Ground-state phase diagram of the Ising model on the 1/5-depleted square lattice

The infinite 1/5-depleted square lattice consists of the integer points (x, y) with x + 2y not divisible by 5, with metric R² = x² + y². Each site has a spin σ = ±1, and H = Σ J σᵢσⱼ − Σ h σᵢ, counting each pair once, with couplings labelled by symmetry class.

class | R² | example | pairs per site
1 | 1 | (1,0) to (2,0) | 1
1′ | 1 | (0,1) to (1,1) | 1/2
4 | 5 | (−1,0) to (1,1) | 1

Bound the ground-state energy per site, E₀, for all real J₁, J₁′, J₄ and h.

With spatial averages M = ⟨σ⟩ and C = ⟨σᵢσⱼ⟩, the energy per site is E = −hM + J₁C₁ + (1/2)J₁′C₁′ + J₄C₄. An inequality that holds in every state of a small cluster can be averaged over all the cluster's symmetry images. That makes it a linear constraint on these moments in any configuration, periodic or not. Below, a, b, c, … are the values on a cluster's sites, in order, and brackets give the classes of their pairs. A star marks the image under reversal of all spins.

On the pair a (−1,0), b (1,1) [in class 4], L₁ = ⟨(1−a)(1−b)⟩ = 1 − 2M + C₄ ≥ 0.
On (0,1), (1,1) [in class 1′], L₂ = ⟨(1−a)(1−b)⟩ = 1 − 2M + C₁′ ≥ 0.
On (1,0), (2,0) [in class 1], L₃ = ⟨(1−a)(1−b)⟩ = 1 − 2M + C₁ ≥ 0.
On the 4-site cluster a (1,0), b (1,1), c (0,1), d (1,−1) [ab in class 1; bc, da in 1′; cd in 4], one of a = b, b = c, c ≠ d, d = a must fail. Their failure rates obey (1 − C₁)/2 + 2(1 − C₁′)/2 + (1 + C₄)/2 ≥ 1, or L₄ = 2 − C₁ − 2C₁′ + C₄ ≥ 0.
On the sites of L₄, one of a = b, b ≠ c, c ≠ d, d ≠ a must fail. Their failure rates obey (1 − C₁)/2 + 2(1 + C₁′)/2 + (1 + C₄)/2 ≥ 1, or L₅ = 2 − C₁ + 2C₁′ + C₄ ≥ 0.
On a (1,0), b (1,−1), c (0,1), d (1,1) [da in 1; ab, cd in 1′; bc in 4], one of a = b, b = c, c = d, d ≠ a must fail. Their failure rates obey 2(1 − C₁′)/2 + (1 − C₄)/2 + (1 + C₁)/2 ≥ 1, or L₆ = 2 + C₁ − 2C₁′ − C₄ ≥ 0.
On a (0,1), b (1,−1), c (1,0), d (1,1) [cd in 1; bc, da in 1′; ab in 4], one of a = b, b ≠ c, c ≠ d, d ≠ a must fail. Their failure rates obey (1 − C₄)/2 + 2(1 + C₁′)/2 + (1 + C₁)/2 ≥ 1, or L₇ = 2 + C₁ + 2C₁′ − C₄ ≥ 0.
On a (1,−1), b (−1,0), c (1,0), d (−1,1), e (0,1), f (1,1), add these lines, whose means follow the arrows:
  −(a + b + e + f) → −4M
  −2(cf + de) → −4C₁
  2ef + ac + bd → 4C₁′
  ae + bf → 2C₄
  ab − cd → 0, in a further class 4′, with R² = 5
Over 2⁶ states the least sum is −6, so L₈ = 3 − 2M − 2C₁ + 2C₁′ + C₄ ≥ 0.
On the sites of L₈, add:
  −(c + d + e + f) → −4M
  cf + de → 2C₁
  2ef + ac + bd → 4C₁′
  −2(ae + bf) → −4C₄
  cd − ab → 0, in class 4′
Over 2⁶ states the least sum is −6, so L₉ = 3 − 2M + C₁ + 2C₁′ − 2C₄ ≥ 0.

These and their starred images, with the obvious 1 − C₁ ≥ 0 and 1 − C₄ ≥ 0, enclose a polytope with 15 vertices, listed here up to reversal. As E is linear, its least value at a vertex bounds E₀ from below.

vertex | k with Lₖ = 0 | M | C₁ | C₁′ | C₄ | E
I | 1, 2, 3, 4, 6 | 1 | 1 | 1 | 1 | (2J₁ + J₁′ + 2J₄ − 2h)/2
II | 1, 1*, 3, 3*, 4, 6 | 0 | −1 | 1 | −1 | (J₁′ − 2J₁ − 2J₄)/2
III | 1, 2, 5, 8 | 1/4 | 1/2 | −1/2 | −1/2 | (2J₁ − J₁′ − 2J₄ − h)/4
IV | 2, 3, 7, 9 | 1/4 | −1/2 | −1/2 | 1/2 | (2J₄ − 2J₁ − J₁′ − h)/4
V | 1, 1*, 4, 5, 8, 8* | 0 | 1 | 0 | −1 | J₁ − J₄
VI | 2, 2*, 5, 7, 8, 8*, 9, 9* | 0 | 1 | −1 | 1 | (2J₁ − J₁′ + 2J₄)/2
VII | 3, 3*, 6, 7, 9, 9* | 0 | −1 | 0 | 1 | J₄ − J₁
VIII | 1, 1*, 2, 2*, 3, 3*, 5, 7 | 0 | −1 | −1 | −1 | (−2J₁ − J₁′ − 2J₄)/2
IX | 1, 2, 8 | 1/2 | 1 | 0 | 0 | (2J₁ − h)/2
X | 2, 3, 9 | 1/2 | 0 | 0 | 1 | (2J₄ − h)/2

Periodic structures realize these:
I: σ = +1 everywhere.
II: σ = −1 only where 2x − y ≡ 2, 3 mod 5 (4-site cell).
III: σ = −1 only where 2x − y ≡ 1, 3, 4 mod 10 (8-site cell).
IV: σ = −1 only where 2x − y ≡ 1, 4, 7 mod 10 (8-site cell).
V: σ = −1 only where 2x − y ≡ 1, 2, 3, 4 mod 10 (8-site cell).
VI: σ = −1 only where 3x + y ≡ 1, 2, 8, 9 mod 10 (8-site cell).
VII: σ = −1 only where 2x − y ≡ 1, 4, 7, 8 mod 10 (8-site cell).
VIII: σ = −1 only where x + y ≡ 0 mod 2 (8-site cell).
IX: σ = −1 only at (3,0), (−1,1), (0,1), (0,2), with periods (4,−2), (2,4) (16-site cell).
X: σ = −1 only at (1,−1), (3,0), (0,1), (2,2), with periods (4,−2), (2,4) (16-site cell).

As all 15 are realized, the bound is always exact. A realized vertex is a ground state wherever no adjacent vertex (in brackets) is lower, for example:
VIII: 2J₁ + J₁′ + 2J₄ ≥ h (I), 2J₁ + J₁′ + 2J₄ + h ≥ 0 (I*), J₁′ ≥ 0 (II), 6J₁ + J₁′ + 2J₄ ≥ h (III), 6J₁ + J₁′ + 2J₄ + h ≥ 0 (III*), 2J₁ + J₁′ + 6J₄ ≥ h (IV), 2J₁ + J₁′ + 6J₄ + h ≥ 0 (IV*), 4J₁ + J₁′ ≥ 0 (V), J₁ + J₄ ≥ 0 (VI), J₁′ + 4J₄ ≥ 0 (VII).
IX: J₁′ + 2J₄ ≥ h (I), h ≥ 2J₁ + J₁′ + 2J₄ (III), h ≥ 2J₄ (V), 2J₄ + h ≥ J₁′ (VI).
X: 2J₁ + J₁′ ≥ h (I), h ≥ 2J₁ + J₁′ + 2J₄ (IV), 2J₁ + h ≥ J₁′ (VI), h ≥ 2J₁ (VII).

The last table starts from the box in which each moment has its own range, and admits the Lₖ by cluster size. It counts the region's vertices and those that a structure realizes. The searches whose results were kept took 0.1 s, with candidate clusters and inequalities already listed.

inequalities | vertices | realized | relative volume
none | 16 | 2 | 5.19
up to 2 sites | 9 | 5 | 1.30
up to 4 sites | 11 | 7 | 1.01
up to 6 sites | 15 | 15 | 1.00